Replacing the long-range repulsion in an acyclic C₁₁H₁₃ radical by a short-range lower bound

The molecule is C₁₁H₁₃, with the SMILES [CH2]C(=C)C(=CC=C)C(=C)C=C. Its 11 carbons, numbered in that order, have one π orbital each, and the 10 bonds are 1–2–3, 4–5–6–7, 8–9, 10–11, 2–4, 4–8 and 8–10. The Hamiltonian is H = −t Σ hᵢⱼ + U Σ nᵢ↑nᵢ↓ + Σ Vᵢⱼ(nᵢ − 1)(nⱼ − 1), where hᵢⱼ = Σσ (c†ᵢσ cⱼσ + h.c.) hops along a bond. Here t = 2.4 eV and U = 11.13 eV. The geometry is idealized as flat, with bonds of 1.4 Å and 120° angles; 1–2–4–5, 8–4–5–6, 2–4–8–10, 4–5–6–7 and 4–8–10–11 are trans. The last sum has each pair of atoms once. At r Å apart, Vᵢⱼ is the Mataga–Nishimoto form U/(1 + Ur/14.4) rounded to 0.01 eV, which at the shortest distances gives 5.35 eV at 1.40 Å, 3.87 eV at 2.425 Å and 3.52 eV at 2.80 Å.

E₀ is the lowest energy of this finite Pariser–Parr–Pople model with 11 π electrons. How much of the repulsion can a short-range model keep, while staying below it as an operator?

Bounds are rounded outwards (lower ones down, upper ones up), and the uniform repulsion W is rounded down. Errors come from the printed numbers.

Up to one-body terms the repulsion is ½Σᵢⱼ Vᵢⱼnᵢnⱼ, with Vᵢᵢ = U. Some of its rows are:
atom 1: 11.13, 5.35, 3.87, 3.87, 2.88, 2.62, 2.09, 3.52, 3.87, 2.62, 2.27
atom 2: 5.35, 11.13, 5.35, 5.35, 3.87, 3.52, 2.62, 3.87, 3.52, 2.88, 2.34
atom 3: 3.87, 5.35, 11.13, 3.87, 3.52, 3.87, 2.88, 2.88, 2.62, 2.34, 1.95
atom 4: 3.87, 5.35, 3.87, 11.13, 5.35, 3.87, 2.88, 5.35, 3.87, 3.87, 2.88
atom 5: 2.88, 3.87, 3.52, 5.35, 11.13, 5.35, 3.87, 3.87, 2.88, 3.52, 2.62
atom 6: 2.62, 3.52, 3.87, 3.87, 5.35, 11.13, 5.35, 2.88, 2.34, 2.62, 2.09

Put xᵢ = nᵢ − 1, so that Σxᵢ = 0; all eigenvalues below are on such neutral vectors. If V − W is positive semidefinite on them, dropping ½x·(V − W)x can only lower the energy. This is Onsager's argument, and it leaves the repulsion W and a one-body potential. The simpler model's ground state, tried in the full H, also gives an upper bound. A uniform on-site W can be as large as V's least eigenvalue, 4.540 eV, whose charge pattern is (0.11, −0.41, 0.11, 0.58, −0.31, 0.13, −0.04, −0.49, 0.16, 0.26, −0.11). With W = 4.54 eV, the dropped term's mean in H's numerical ground state is spread over V's eigenvectors as follows.

eigenvalue v | ⟨x²⟩ along it | ½(v − 4.54)⟨x²⟩
4.540 | 0.5280 | 0.000
4.950 | 0.4898 | 0.100
5.129 | 0.4572 | 0.135
5.731 | 0.4283 | 0.255
6.201 | 0.3930 | 0.326
6.747 | 0.1913 | 0.211
8.012 | 0.1617 | 0.281
8.728 | 0.1602 | 0.335
12.096 | 0.0612 | 0.231
14.363 | 0.0399 | 0.196

A small semidefinite program then chooses, for each of three ranges, a W that is positive semidefinite on neutral vectors and makes that mean nearly least, and V − W ⪰ 0 is checked exactly after rounding. The table has each entry where some W isn't 0.

atom or pair | V | W on-site | W up to one bond | W up to two bonds
1 | 11.13 | 6.42 | 6.23 | 6.85
2 | 11.13 | 3.88 | 6.15 | 7.17
3 | 11.13 | 6.67 | 6.60 | 7.41
4 | 11.13 | 4.24 | 5.78 | 7.12
5 | 11.13 | 5.17 | 6.12 | 6.92
6 | 11.13 | 4.32 | 5.54 | 6.75
7 | 11.13 | 6.68 | 7.15 | 8.75
8 | 11.13 | 4.23 | 5.99 | 6.85
9 | 11.13 | 5.53 | 6.27 | 6.48
10 | 11.13 | 4.17 | 6.52 | 6.02
11 | 11.13 | 6.32 | 7.49 | 7.41
1–2 | 5.35 | 0 | 0.86 | 1.55
2–3 | 5.35 | 0 | 0.97 | 1.77
2–4 | 5.35 | 0 | 0.71 | 1.57
4–5 | 5.35 | 0 | 0.71 | 1.35
4–8 | 5.35 | 0 | 0.71 | 1.62
5–6 | 5.35 | 0 | 0.64 | 1.42
6–7 | 5.35 | 0 | 0.76 | 2.18
8–9 | 5.35 | 0 | 0.75 | 1.05
8–10 | 5.35 | 0 | 0.83 | 1.08
10–11 | 5.35 | 0 | 1.43 | 1.13
1–3 | 3.87 | 0 | 0 | 0.75
1–4 | 3.87 | 0 | 0 | 0.52
2–5 | 3.87 | 0 | 0 | 0.29
2–8 | 3.87 | 0 | 0 | 0.33
3–4 | 3.87 | 0 | 0 | 0.32
4–6 | 3.87 | 0 | 0 | 0.11
4–9 | 3.87 | 0 | 0 | 0.44
4–10 | 3.87 | 0 | 0 | 0.25
5–7 | 3.87 | 0 | 0 | 0.94
5–8 | 3.87 | 0 | 0 | 0.44
8–11 | 3.87 | 0 | 0 | 0.25
9–10 | 3.87 | 0 | 0 | −0.11

Each interacting model's energy is certified by Barta's inequality in Lieb's cone of spin-reflection-positive states, in about 1.6 s. The best determinant found gives −15.962 eV, which is 2.144 eV above the last row's upper bound. Errors are measured from that bound, as shares of this correlation energy.

W | largest eigenvalue of V − W | dropped term's mean in H's state | Σ⟨nᵢ↑nᵢ↓⟩ in the simpler model | E₀ ≥ | E₀ ≤ | lower bound's error
none (Hartree) | 14.36 | 8.678 | 2.62 | −30.303 | −14.162 | 569%
uniform on-site | 9.82 | 2.070 | 1.73 | −20.460 | −17.766 | 110%
on-site | 9.17 | 1.351 | 1.61 | −19.616 | −17.918 | 70%
up to one bond | 6.70 | 0.679 | 1.54 | −18.834 | −18.051 | 34%
up to two bonds | 5.40 | 0.420 | 1.51 | −18.548 | −18.083 | 21%
all of V | 0.00 | 0.000 | 1.46 | −18.107 | −18.106 | –

Cutting V off in the fluctuations x, while keeping the one-body potential, isn't safe. Taking U alone or U and the bonds' Vᵢⱼ as W leaves least eigenvalues of −6.59 and −8.23 eV in V − W, and gives energies of about −12.377 and −18.134 eV, the first of which is above E₀.